Two electrons in a prolate quantum dot

Two electrons in a trap with frequencies 3, 3 and 1 have the relative Hamiltonian H = p² + ¼[9(x² + y²) + z²] + λ/r on ℝ³, in oscillator units, with λ = 4. E₁ ≤ E₂ ≤ … are its triplet levels that are odd in z, with angular momentum 0 about that axis.

Bounds, including ρ, are rounded outwards (lower ones down, upper ones up). Gaps come from the printed numbers.

At λ = 0, the levels (i + ½) + 3(j + 1), with i odd and j = 0, 2, …, begin with 4.5 at (1, 0), 6.5 at (3, 0), 8.5 at (5, 0), 10.5 at (1, 2), 10.5 at (7, 0) and 12.5 at (3, 2). The tangent 4/r ≥ 6/2.35 − 2r²/2.35³ takes 0.61643 off each squared trap frequency, leaving modes 0.6193 and 2.8954. So E₁ ≥ 6.377 from 2.5532 + 1.5 × 0.6193 + 1 × 2.8954 and E₂ ≥ 7.616 from 2.5532 + 3.5 × 0.6193 + 1 × 2.8954.

Trial functions are rᵏ Y(l, m = 0) exp(−0.425r²), with θ the angle from the z axis and |l| ≤ k ≤ D. H sends rᵏ to [l(l + 1) − k(k + 1)]rᵏ⁻² + λrᵏ⁻¹ + (1.7k + 2.55)rᵏ + (1.5275 − 2 cos²θ)rᵏ⁺², and between l = 1, 3 and 5, cos²θ has diagonal 3/5, 23/45, 59/117 and couplings √(12/175) and √(400/6237).

Levels rise with λ, and if Eₙ₊₁ ≥ ρ, a state with mean η < ρ and variance σ² proves Eₙ ≥ η − σ²/(ρ − η). So start from E₆ ≥ 12.5, and raise λ while the Ritz value of E₅ (D = 28) stays under that.
λ | Ritz values just below η | η − σ²/(ρ − η) | from here on
3.9 | 6.66, 8.39, 10.19, 12.02 | 12.4247 − (2.0×10⁻⁶)/(12.5 − 12.4247) | E₅ ≥ 12.424
4 | 6.71, 8.43, 10.23 | 12.05605 − (2.50×10⁻⁵)/(12.424 − 12.05605) | E₄ ≥ 12.055

At λ = 4, take ρ = 12.055. On the lowest three Ritz vectors, each negative eigenvalue μ of H − ρ against (H − ρ)² gives one of Lehmann's lower bounds ρ + 1/μ, from E₃ down. E₁'s gap is relative to its Coulomb shift 2.21.
D | functions | E₃ | E₂ | E₁ | σ² for E₁ | gap | time
4 | 6 | [8.08, 13.04] | [6.21, 9.73] | ≤ 7.029 | 1.8 | – | 8 ms
6 | 12 | [8.75, 11.46] | [6.73, 8.89] | [2.97, 6.79] | 0.64 | 173% | 20 ms
8 | 20 | [9.12, 10.73] | [7.61, 8.57] | [6.645, 6.723] | 0.17 | 3.5% | 10 ms
12 | 42 | [9.91, 10.29] | [8.403, 8.442] | [6.7078, 6.7091] | 0.0060 | 0.059% | 30 ms
16 | 72 | [10.201, 10.232] | [8.4337, 8.4350] | [6.708774, 6.708797] | 0.00012 | 0.0010% | 50 ms
24 | 156 | [10.228795, 10.228826] | [8.43475355, 8.43475403] | [6.708792325, 6.708792330] | 2.1×10⁻⁸ | 2.3×10⁻⁷% | 0.12 s
For E₁ alone, ρ = 7.616 would have served too. E₁'s trial state has weights 0.6723, 0.2654, 0.0531, 0.0080, 0.0010, 0.0001 in l = 1, 3, 5, 7, 9, 11, and under 0.0001 in each other l.